# Completing a square for each off-diagonal term: the π electrons of thioformamide

Thioformamide (CH₃NS, SMILES NC=S). Bond lengths in Å: N–C 1.34; C–S 1.63. We keep 4 electrons in 3 delocalized RHF/cc-pVDZ orbitals, named by their main parts, and freeze the other 28. Filled in the mean field: 1 = p(N) + p(C), 2 = p(N) − p(S). Empty: 3 = p(N) − p(C) + p(S). Only the repulsion integrals that round to at least 30 millihartree in size are kept, and the mean field of the others is included in h.

H = Σ h_pq E_pq + ½ Σ (pq|rs) (E_pq E_rs − δ_qr E_ps), where E_pq = a†_p↑ a_q↑ + a†_p↓ a_q↓. It is defined by these rounded integrals, in units of 5 millihartree, with h_pq = h_qp and (pq|rs) = (qp|rs) = (rs|pq). Any others are zero.
h11 = −313, h22 = −251, h33 = −228, h12 = −18, h13 = 10, h23 = −20
(11|11) = 96, (11|22) = 63, (11|33) = 79, (22|22) = 74, (22|33) = 69, (33|33) = 93
(12|12) = 17, (13|13) = 17, (23|23) = 15
(11|12) = 18, (11|23) = 18, (22|23) = −6, (33|13) = −13, (33|23) = 10
(12|13) = 10, (12|23) = 10

Proved bounds are rounded outwards, the gaps between them come from the printed numbers, and a number after “at most” is rounded up. Means, estimates and other approximate numbers below are rounded one at a time, so a list of them can miss its exact total in the last digit, and one that shows as zero may just be small. The bounds and gains that are used to compare choices come from unrounded coefficients, so a proof with rounded ones can differ from them. Choices that are combined are tuned again together, so their gains do not simply add.

The aim is to bound the lowest energy E with two up and two down electrons from below, by using the Cauchy–Schwarz inequality to trade every term that moves electrons for terms that only count them.

## A trial state

H is small enough to diagonalize numerically, so we use the ground state and its energy to choose a short trial state, allowing up to nine configurations and 30 determinants in all. For an upper bound, mix these configurations, where |↑2↓⟩ means a†_1↑ a†_2↑ a†_2↓ a†_3↓ acting on the vacuum, and so on:
φ1 = |220⟩
φ2 = |202⟩
φ3 = |022⟩
φ4 = |↑2↓⟩ − |↓2↑⟩
The determinant |220⟩ has the energy −2·313 − 2·251 + 96 + 74 + 4·63 − 2·17 = −740. By the Slater–Condon rules, the lower triangle of ⟨φi|H + 740|φj⟩ is
φ1: 0
φ2: 15, 129
φ3: 17, 17, 195
φ4: 0, −20, −26, 198
Take ψ = 50 φ1 − 5 φ2 − 4 φ3 − φ4. Then ⟨ψ|H + 740|ψ⟩ = −7485 and ⟨ψ|ψ⟩ = 2543, so E ≤ −740 − 7485/2543 ≤ −742.94.

## The terms to pay for

Write a1 = a_1↑ and b1 = a_1↓, x1 = a1†a1 and y1 = b1†b1 for their occupations, x1′ = 1 − x1, and so on. Let D be the part of H that is diagonal in these occupations. The ground state can be taken even or odd under reversing all spins. Then a term and its mirror image have the same mean, so we add their coefficients, and we average over each determinant and its mirror image. Measured from −740, D has the values
|220⟩ 0, |2↑↓⟩ 50, |↑2↓⟩ 82, |202⟩ 129, |↑↓2⟩ 140, |022⟩ 195

The amplitude of a single hop can depend on the other occupations. Wherever the hop can act, we can rewrite it by using x + x′ = 1 and the fixed numbers of electrons: the x′ add up to 1 and the y′ add up to 1. We choose the form whose pieces will be cheapest, which usually means factors that are rarely 1 in ψ:
a2†a1: −36 + 36 y1 becomes −36 y1′
a3†a1: 20 − 20 x2 − 26 y3 becomes −26 y1′ − 26 y2′
a3†a2: −40 + 16 x1 + 36 y1 − 12 y2 + 20 y3 becomes −16 y1′ + 32 y2′

The rest of H is then Σ t (X + X†), with these terms.

| term | X | t | 2t ⟨X⟩ in ψ |
| --- | --- | --- | --- |
| 1 | a1†b2†b1a2 | 17 | 0.00 |
| 2 | a1†b3†b1a2 | 20 | 0.00 |
| 3 | a1†b3†b2a2 | 20 | −0.08 |
| 4 | a1†b3†b1a3 | 17 | 0.01 |
| 5 | a2†b2†b1a1 | 17 | 0.27 |
| 6 | a2†b3†b1a1 | 20 | 0.00 |
| 7 | a2†b3†b2a1 | 20 | 0.00 |
| 8 | a2†b3†b2a3 | 15 | 0.00 |
| 9 | a3†b3†b1a1 | 17 | −2.67 |
| 10 | a3†b3†b2a2 | 15 | −2.95 |
| 11 | y1′a2†a1 | −36 | 0.00 |
| 12 | y1′a3†a1 | −26 | −0.08 |
| 13 | y2′a3†a1 | −26 | 0.00 |
| 14 | y1′a3†a2 | −16 | 0.00 |
| 15 | y2′a3†a2 | 32 | 0.00 |

## Choosing how to factor each term

If X = ±A†B, and α and β are positive with αβ ≥ t², then
α A†A + β B†B + t (X + X†) = (αA ± tB)†(αA ± tB)/α + (β − t²/α) B†B ≥ 0.
So the term can be traded for −α A†A − β B†B, which is diagonal. In a state where these two have the means p and q, the best ratio is α/β = q/p, and the trade costs 2|t| √(pq). We want the factoring with the smallest pq, among those with at most two fermion operators in each factor. To estimate p and q, use ψ, adding 0.001 to the probability of every determinant, without normalizing again, so that none is free.

Term 5, a2†b2†b1a1:
(b2a2)†(b1a1): ⟨x2y2⟩ ≈ 0.994 and ⟨x1y1⟩ ≈ 0.997, which costs about 33.85
−(b1†a2)†(b2†a1): ⟨x2y1′⟩ ≈ 0.0087 and ⟨x1y2′⟩ ≈ 0.0118, which costs about 0.34
(a1†a2)†(b2†b1): ⟨x1′x2⟩ ≈ 0.0097 and ⟨y1y2′⟩ ≈ 0.0128, which costs about 0.38
(b1†b2)†(a2†a1): ⟨y1′y2⟩ ≈ 0.0097 and ⟨x1x2′⟩ ≈ 0.0128, which costs about 0.38
−(a1†b2)†(a2†b1): ⟨x1′y2⟩ ≈ 0.0087 and ⟨x2′y1⟩ ≈ 0.0118, which costs about 0.34
(a1†b1†)†(a2†b2†): ⟨x1′y1′⟩ ≈ 0.007 and ⟨x2′y2′⟩ ≈ 0.011, which costs about 0.30
Take (a1†b1†)†(a2†b2†).

Term 9, a3†b3†b1a1:
(b3a3)†(b1a1): ⟨x3y3⟩ ≈ 0.02012 and ⟨x1y1⟩ ≈ 0.99692, which costs about 4.82
−(b1†a3)†(b3†a1): ⟨x3y1′⟩ ≈ 0.0083 and ⟨x1y3′⟩ ≈ 0.9851, which costs about 3.07
(a1†a3)†(b3†b1): ⟨x1′x3⟩ ≈ 0.00969 and ⟨y1y3′⟩ ≈ 0.98648, which costs about 3.32
(b1†b3)†(a3†a1): ⟨y1′y3⟩ ≈ 0.00969 and ⟨x1x3′⟩ ≈ 0.98648, which costs about 3.32
−(a1†b3)†(a3†b1): ⟨x1′y3⟩ ≈ 0.0083 and ⟨x3′y1⟩ ≈ 0.9851, which costs about 3.07
(a1†b1†)†(a3†b3†): ⟨x1′y1′⟩ ≈ 0.0073 and ⟨x3′y3′⟩ ≈ 0.9841, which costs about 2.88
Take (a1†b1†)†(a3†b3†).

Term 10, a3†b3†b2a2:
(b3a3)†(b2a2): ⟨x3y3⟩ ≈ 0.0201 and ⟨x2y2⟩ ≈ 0.9942, which costs about 4.24
−(b2†a3)†(b3†a2): ⟨x3y2′⟩ ≈ 0.0118 and ⟨x2y3′⟩ ≈ 0.9855, which costs about 3.24
(a2†a3)†(b3†b2): ⟨x2′x3⟩ ≈ 0.01283 and ⟨y2y3′⟩ ≈ 0.98648, which costs about 3.38
(b2†b3)†(a3†a2): ⟨y2′y3⟩ ≈ 0.01283 and ⟨x2x3′⟩ ≈ 0.98648, which costs about 3.38
−(a2†b3)†(a3†b2): ⟨x2′y3⟩ ≈ 0.0118 and ⟨x3′y2⟩ ≈ 0.9855, which costs about 3.24
(a2†b2†)†(a3†b3†): ⟨x2′y2′⟩ ≈ 0.01083 and ⟨x3′y3′⟩ ≈ 0.98409, which costs about 3.10
Take (a2†b2†)†(a3†b3†).

Term 11, y1′a2†a1:
(b1†a2)†(b1†a1): ⟨x2y1′⟩ ≈ 0.0087 and ⟨x1y1′⟩ ≈ 0.0024, which costs about 0.33
−(a1†b1†)†(a2†b1†): ⟨x1′y1′⟩ ≈ 0.007 and ⟨x2′y1′⟩ ≈ 0.001, which costs about 0.19
(y1′)†(a2†a1): ⟨y1′⟩ ≈ 0.0097 and ⟨x1x2′⟩ ≈ 0.0128, which costs about 0.80
(a1†a2)†(y1′): ⟨x1′x2⟩ ≈ 0.0097 and ⟨y1′⟩ ≈ 0.0097, which costs about 0.70
Take −(a1†b1†)†(a2†b1†).

Term 13, y2′a3†a1:
(b2†a3)†(b2†a1): ⟨x3y2′⟩ ≈ 0.012 and ⟨x1y2′⟩ ≈ 0.012, which costs about 0.62
−(a1†b2†)†(a3†b2†): ⟨x1′y2′⟩ ≈ 0.001 and ⟨x3′y2′⟩ ≈ 0.001, which costs about 0.05
(y2′)†(a3†a1): ⟨y2′⟩ ≈ 0.01283 and ⟨x1x3′⟩ ≈ 0.98648, which costs about 5.85
(a1†a3)†(y2′): ⟨x1′x3⟩ ≈ 0.0097 and ⟨y2′⟩ ≈ 0.0128, which costs about 0.58
Take −(a1†b2†)†(a3†b2†).

## Balancing the squares

Factor the other terms by the same rule. The bound will be the lowest value of what is left of D, so no determinant may be lowered too far. Each proof is tuned with a small margin for rounding and a slight preference for small α and β, which can lower its bound a little. With the ratios that suit ψ, |2↑↓⟩ would be left at about −67.7. Shifting the ratios numerically, to make the lowest value as high as possible, gives these.

| term | t | X | α A†A | β B†B | slack in ψ |
| --- | --- | --- | --- | --- | --- |
| 1 | 17 | (a2†b1†)†(a1†b2†) | 17 x2′y1′ | 17 x1′y2′ | 0.00 |
| 2 | 20 | (a2†b1†)†(a1†b3†) | 24.3 x2′y1′ | 16.47 x1′y3′ | 0.01 |
| 3 | 20 | (a2†b2†)†(a1†b3†) | 7.3 x2′y2′ | 54.8 x1′y3′ | 0.01 |
| 4 | 17 | (a3†b1†)†(a1†b3†) | 17 x3′y1′ | 17 x1′y3′ | 0.03 |
| 5 | 17 | (a1†b1†)†(a2†b2†) | 22.1 x1′y1′ | 13.08 x2′y2′ | 0.54 |
| 6 | 20 | (a1†b1†)†(a2†b3†) | 20.1 x1′y1′ | 19.91 x2′y3′ | 0.13 |
| 7 | 20 | (a1†b2†)†(a2†b3†) | 51.5 x1′y2′ | 7.77 x2′y3′ | 0.00 |
| 8 | 15 | (a3†b2†)†(a2†b3†) | 15 x3′y2′ | 15 x2′y3′ | 0.00 |
| 9 | 17 | (a1†b1†)†(a3†b3†) | 130 x1′y1′ | 2.23 x3′y3′ | 0.34 |
| 10 | 15 | (a2†b2†)†(a3†b3†) | 88.3 x2′y2′ | 2.55 x3′y3′ | 0.43 |
| 11 | −36 | −(a1†b1†)†(a2†b1†) | 14.06 x1′y1′ | 92.2 x2′y1′ | 0.09 |
| 12 | −26 | −(a1†b1†)†(a3†b1†) | 12.39 x1′y1′ | 54.6 x3′y1′ | 0.02 |
| 13 | −26 | −(a1†b2†)†(a3†b2†) | 66.9 x1′y2′ | 10.11 x3′y2′ | 0.00 |
| 14 | −16 | −(a2†b1†)†(a3†b1†) | 19.5 x2′y1′ | 13.13 x3′y1′ | 0.01 |
| 15 | 32 | −(a2†b2†)†(a3†b2†) | 24.74 x2′y2′ | 41.4 x3′y2′ | 0.24 |

What is left of D is
|220⟩ −4.78, |2↑↓⟩ −4.595, |↑2↓⟩ −4.5, |202⟩ −4.42, |↑↓2⟩ −4.2, |022⟩ −3.65
Its lowest value gives E ≥ −740 − 4.78 = −744.78. That is at most 1.84 below the upper bound. The slacks in the table account for 1.85, and determinants that are left above the lowest for 0.01. Rounding accounts for the remaining −0.02.

## Looking for better squares

No ratios can do much better with these squares, because they can't rule out a mixture of determinants with about these probabilities, each including its mirror image, in which the terms lower the energy by as much as the squares allow:
|220⟩ 0.916, |2↑↓⟩ 0.031, |↑2↓⟩ 0.0069, |202⟩ 0.026, |↑↓2⟩ 0.0046, |022⟩ 0.015
These are rounded, and any under 0.000001 are left out, so they may not add up to exactly 1.

A new square can help only if it rules that mixture out.
- Another factoring can help only if its pq is smaller for the mixture.
- Putting 1 = a†a + aa† between A† and B, for any spin orbital, gives factors with one more fermion operator, which lower fewer determinants.
- A square of two products lets its term lower the energy, whatever its sign in ψ. If the term doesn't really lower the energy, add a third product that cancels the other two on ψ. Its cross terms change other terms' coefficients.

For each term, we scan all the other factorings, and all the ways to insert 1 just once in its present factoring, to find which cost least for the mixture. We also scan the terms' factors for a third product that cancels well. The candidates are the most promising few of each kind, judged by their costs and by the terms' signs in ψ.

With the best unrounded ratios, the squares so far give about −744.73. Here are the candidates that the scan picks, with costs from the unrounded probabilities, and each with the rise from that when all the ratios are balanced again (computed, not proved).
1. Square a1†b1† + a2†b2† + 0.18 a3†b3† for term 5. That term's full cost for the mixture is 0.68, and it contributes 0.27 in ψ. Rise: 1.01.
2. Square a1†b1† + a2†b3† − 0.8 a2†b2† for term 6. That term's full cost for the mixture is 0.62, and it contributes 0.00 in ψ. Rise: 0.00.
3. Factor some of term 8 as −(b2†a2)†(b3†a3). Its cost for the mixture goes from 0.46 to 0.55. Rise: 0.00.
4. Factor some of term 12 as (b1†a3)†(b1†a1). Its cost for the mixture goes from 0.38 to 0.52. Rise: 0.00.
5. Square a2†b2† − a3†b2† − 1.3 a1†b1† for term 15. That term's full cost for the mixture is 1.28, and it contributes 0.00 in ψ. Rise: 0.00.
We add them in turn, largest rise first, and keep up to four that each gain more than 0.03 plus 6% of the gap to the upper bound, both alone and on top of those already kept. If together they close less than 15% of that gap, we keep none.
Take candidate 1, for a bound of about −743.72.

What can't be ruled out now is a mixture of determinants with about these probabilities, each including its mirror image, in which the terms lower the energy by as much as the squares allow:
|220⟩ 0.939, |2↑↓⟩ 0.023, |↑2↓⟩ 0.0050, |202⟩ 0.019, |↑↓2⟩ 0.0034, |022⟩ 0.010
These are rounded, and any under 0.000001 are left out, so they may not add up to exactly 1.

With the best unrounded ratios, the squares so far give about −743.72. Here are the candidates that the scan picks, with costs from the unrounded probabilities, and each with the rise from that when all the ratios are balanced again (computed, not proved).
1. Square a2†b2† + a1†b3† − a1†b1† for term 3. That term's full cost for the mixture is 0.28, and it contributes −0.08 in ψ. Rise: 0.00.
2. Square a1†b1† + a2†b3† − 0.8 a2†b2† for term 6. That term's full cost for the mixture is 0.44, and it contributes 0.00 in ψ. Rise: 0.49.
3. Factor some of term 8 as −(b2†a2)†(b3†a3). Its cost for the mixture goes from 0.35 to 0.41. Rise: 0.00.
4. Factor some of term 12 as (b1†a3)†(b1†a1). Its cost for the mixture goes from 0.26 to 0.37. Rise: 0.00.
5. Square a2†b2† − a3†b2† − 1.3 a1†b1† for term 15. That term's full cost for the mixture is 0.96, and it contributes 0.00 in ψ. Rise: 0.50.
Take candidate 5, for a bound of about −743.22.

We allow only two rounds, so we stop here.

## The improved proof

With |A|² = A†A, subtract
37|a1†b1† + a2†b2† + 0.18 a3†b3†|², which takes 37 x1′y1′ + 37 x2′y2′ + 1.1988 x3′y3′ from D
15.4|a2†b2† − a3†b2† − 1.3 a1†b1†|², which takes 15.4 x2′y2′ + 15.4 x3′y2′ + 26.026 x1′y1′ from D
That leaves t = 0.02 for term 5, t = −0.02 for term 6, t = 10.34 for term 9, t = 8.34 for term 10 and t = 16.6 for term 15.

| term | t | X | α A†A | β B†B | slack in ψ |
| --- | --- | --- | --- | --- | --- |
| 1 | 17 | (a2†b1†)†(a1†b2†) | 17 x2′y1′ | 17 x1′y2′ | 0.00 |
| 2 | 20 | (a2†b1†)†(a1†b3†) | 29.4 x2′y1′ | 13.61 x1′y3′ | 0.01 |
| 3 | 20 | (a2†b2†)†(a1†b3†) | 7 x2′y2′ | 57.2 x1′y3′ | 0.01 |
| 4 | 17 | (a3†b1†)†(a1†b3†) | 17 x3′y1′ | 17 x1′y3′ | 0.03 |
| 5 | 0.02 | (a1†b1†)†(a2†b2†) | 0.02 x1′y1′ | 0.02 x2′y2′ | 0.00 |
| 6 | −0.02 | (a1†b1†)†(a2†b3†) | 0.02 x1′y1′ | 0.03 x2′y3′ | 0.00 |
| 7 | 20 | (a1†b2†)†(a2†b3†) | 38.2 x1′y2′ | 10.48 x2′y3′ | 0.00 |
| 8 | 15 | (a3†b2†)†(a2†b3†) | 15 x3′y2′ | 15 x2′y3′ | 0.00 |
| 9 | 10.34 | (a1†b1†)†(a3†b3†) | 110 x1′y1′ | 0.98 x3′y3′ | 0.03 |
| 10 | 8.34 | (a2†b2†)†(a3†b3†) | 64 x2′y2′ | 1.09 x3′y3′ | 0.06 |
| 11 | −36 | −(a1†b1†)†(a2†b1†) | 11.79 x1′y1′ | 110 x2′y1′ | 0.07 |
| 12 | −26 | −(a1†b1†)†(a3†b1†) | 12.48 x1′y1′ | 54.2 x3′y1′ | 0.02 |
| 13 | −26 | −(a1†b2†)†(a3†b2†) | 49.6 x1′y2′ | 13.63 x3′y2′ | 0.00 |
| 14 | −16 | −(a2†b1†)†(a3†b1†) | 23.5 x2′y1′ | 10.9 x3′y1′ | 0.00 |
| 15 | 16.6 | −(a2†b2†)†(a3†b2†) | 7.53 x2′y2′ | 36.6 x3′y2′ | 0.07 |

What is left of D is
|220⟩ −3.2688, |2↑↓⟩ −3.07, |↑2↓⟩ −2.955, |202⟩ −1.95, |↑↓2⟩ −2.35, |022⟩ −2.336
Its lowest value gives E ≥ −740 − 3.2688 = −743.2688. That is at most 0.33 below the upper bound. The slacks in the table account for 0.30, the squares of three products for 0.00, and determinants that are left above the lowest for 0.02. Rounding accounts for the remaining 0.01.

## Result

So, rounding outwards, −743.27 ≤ E ≤ −742.94 is proved for this Hamiltonian. The window is 0.33 wide (about 1.7 millihartree), against the 2.94 by which the upper bound lies below the lowest determinant. Diagonalizing in floating point gives E ≈ −743.00, which isn't part of the proof.